Closed-form bounds for a C₂₂H₁₆ hydrocarbon with four hexagons in the Hubbard model

The molecule is C₂₂H₁₆, with the SMILES C=Cc1cc2cc(-c3ccccc3)ccc2c2ccccc12. Its 22 carbons, numbered in that order, have one π orbital each, and the 25 bonds are 1–2–…–13, 14–15–…–22, 3–22, 5–16, 7–14, 8–13 and 17–22. The Hamiltonian is H = −t Σ hᵢⱼ + U Σ nᵢ↑nᵢ↓, where hᵢⱼ = Σσ (c†ᵢσ cⱼσ + h.c.) hops along a bond. Here t = 1 and U = 2.4, so energies are in units of t.

We bracket E₀, the lowest energy of this finite lattice model with 22 π electrons, from the bond graph and its spectrum. Working figures are rounded, while bounds come from interval arithmetic.

Bounds are rounded outwards (lower ones down, upper ones up), and working figures to the nearest. Gaps and percentages come from the printed bounds.

The graph is bipartite, with the 11 atoms 1, 3, 5, 7, 9, 11, 13, 15, 17, 19 and 21 on one sublattice and 11 on the other, so by Lieb's theorem the ground state has spin 0. Its adjacency matrix A has no zero eigenvalues, and the eigenvalues are ±x, where y = x² solves y¹¹ − 25y¹⁰ + 265y⁹ − … − 100 = 0. So x = 2.4951, 2.2197, 1.8970, 1.7400, 1.4586, 1.2047, 1 (three times), 0.6328 and 0.4920. Dropping the repulsion gives E₀ ≥ −2Σx ≥ −30.280.

Langer and Mattis's bound splits H − 13.2 by spin, into two copies of Tσ + 0.6Σsᵢ(nᵢσ − ½), where Tσ is one spin's hopping and sᵢ = 2nᵢ,−σ − 1 = ±1 is conserved. With s the diagonal matrix of those signs, each is at least −½tr√(A² + 0.36 − 0.6(As + sA)). Changing sign on one sublattice reverses only the last term, so by concavity it can be dropped:
E₀ ≥ 13.2 − tr√(A² + 0.36) ≈ 13.2 − 2(2.5662 + 2.2994 + 1.9896 + 1.8405 + 1.5772 + 1.3458 + 3×1.1662 + 0.8720 + 0.7759) = −20.3304, and the certified bound is E₀ ≥ −20.331.

Counting closed walks avoids the eigenvalues. From tr A² = 50, Jensen's inequality gives E₀ ≥ 13.2 − 22√(25/11 + 0.36) ≥ −22.497. The graph has 25 bonds, 35 two-bond paths, 50 three-bond paths, seven three-armed stars and four 6-cycles, so tr A⁴ = 2×25 + 4×35 = 190 and tr A⁶ = 2×25 + 12×35 + 6×50 + 12×7 + 12×4 = 902. The Gauss rule with these moments of y = x² has nodes at the roots of 70y² − 431y + 375, 1.0487 and 5.1085, with weights 15.3669 and 6.6331. It can only overestimate √(y + 0.36), whose fourth derivative is negative, so E₀ ≥ −20.551, which recovers 90% of the 2.166 that Jensen lost.

For upper bounds, let the two spins fill the negative levels of −A with opposite staggered potentials ±Δ. At Δ = 0.4, with ω = √(x² + Δ²), each eigenvalue ±x contributes −x²/ω to the hopping energy and Δ/ω to the total staggered moment.

x | eigenvalues | ω | x²/ω | Δ/ω
2.4951 | 2 | 2.5270 | 2.4636 | 0.1583
2.2197 | 2 | 2.2555 | 2.1845 | 0.1773
1.8970 | 2 | 1.9387 | 1.8562 | 0.2063
1.7400 | 2 | 1.7854 | 1.6958 | 0.2240
1.4586 | 2 | 1.5125 | 1.4066 | 0.2645
1.2047 | 2 | 1.2694 | 1.1433 | 0.3151
1.0000 | 6 | 1.0770 | 0.9285 | 0.3714
0.6328 | 2 | 0.7486 | 0.5349 | 0.5343
0.4920 | 2 | 0.6341 | 0.3817 | 0.6308

The hopping energy is −28.9042, and the moment per atom is m = 0.32953. Each atom's double occupancy is (1 − mᵢ²)/4, and uneven moments only lower the total, so this spin-density wave's repulsion is at most 13.2(1 − m²) ≈ 11.7666, and E₀ ≤ −17.137. A self-consistent unrestricted determinant reaches −17.183, with |n↑ − n↓| = 0.62 (1), 0.45 (2, 4), 0.38 (6), 0.33 (3, 14, 15), 0.32 (21), 0.31 (18), 0.29 (19, 20), 0.27 (7, 9, 13, 16), 0.26 (11), 0.24 (5, 10, 12, 17, 22) and 0.21 (8) on the atoms in brackets.

The free determinant Φ can also be mixed with Σ(nᵢ↑ − ½)(nᵢ↓ − ½)Φ. Φ's bond orders pᵢⱼ = (sign A)ᵢⱼ are 0.899 (1–2), 0.425 (2–3), 0.702 (3–4), 0.459 (3–22), 0.520 (4–5), 0.579 (5–6), 0.531 (5–16), 0.656 (6–7), 0.372 (7–8), 0.576 (7–14), 0.618 (8–9), 0.677 (9–10), 0.660 (10–11), 0.710 (14–15), 0.587 (15–16), 0.459 (16–17), 0.589 (17–18), 0.548 (17–22), 0.701 (18–19), 0.625 (19–20), 0.701 (20–21) and 0.588 (21–22) up to symmetry. Before rounding, they have Σp⁴ = 4.130 over all pairs and Σp³ = 6.089 over bonds. By Wick's theorem the new state has norm² v = (22 + 2×4.130)/16 = 1.891, and lies (30.280 + 2×6.089)/(4v) = 5.613 above Φ. This two-state mixture has about −17.080 + 2.8065 − √(2.8065² + 5.76v), and gives E₀ ≤ −18.605.

With the two-state mixture, −20.331 ≤ E₀ ≤ −18.605, a gap of 9.3% of that state's binding energy from separate atoms. Redoing the closed-form constructions at other U, with Δ retuned (to 0, the free determinant, for U ≤ 2), gives:

U | E₀ ≥ | ≤ spin-density wave | ≤ two-state mixture | gap to the best of these
0.5 | −27.687 | −27.529 | −27.612 | 0.27%
1 | −25.395 | −24.779 | −25.098 | 1.2%
2 | −21.602 | −19.279 | −20.402 | 5.9%
4 | −16.298 | −11.499 | −11.648 | 40%
8 | −10.538 | −6.107 | 5.173 | 73%
16 | −5.925 | −3.106 | 38.345 | 91%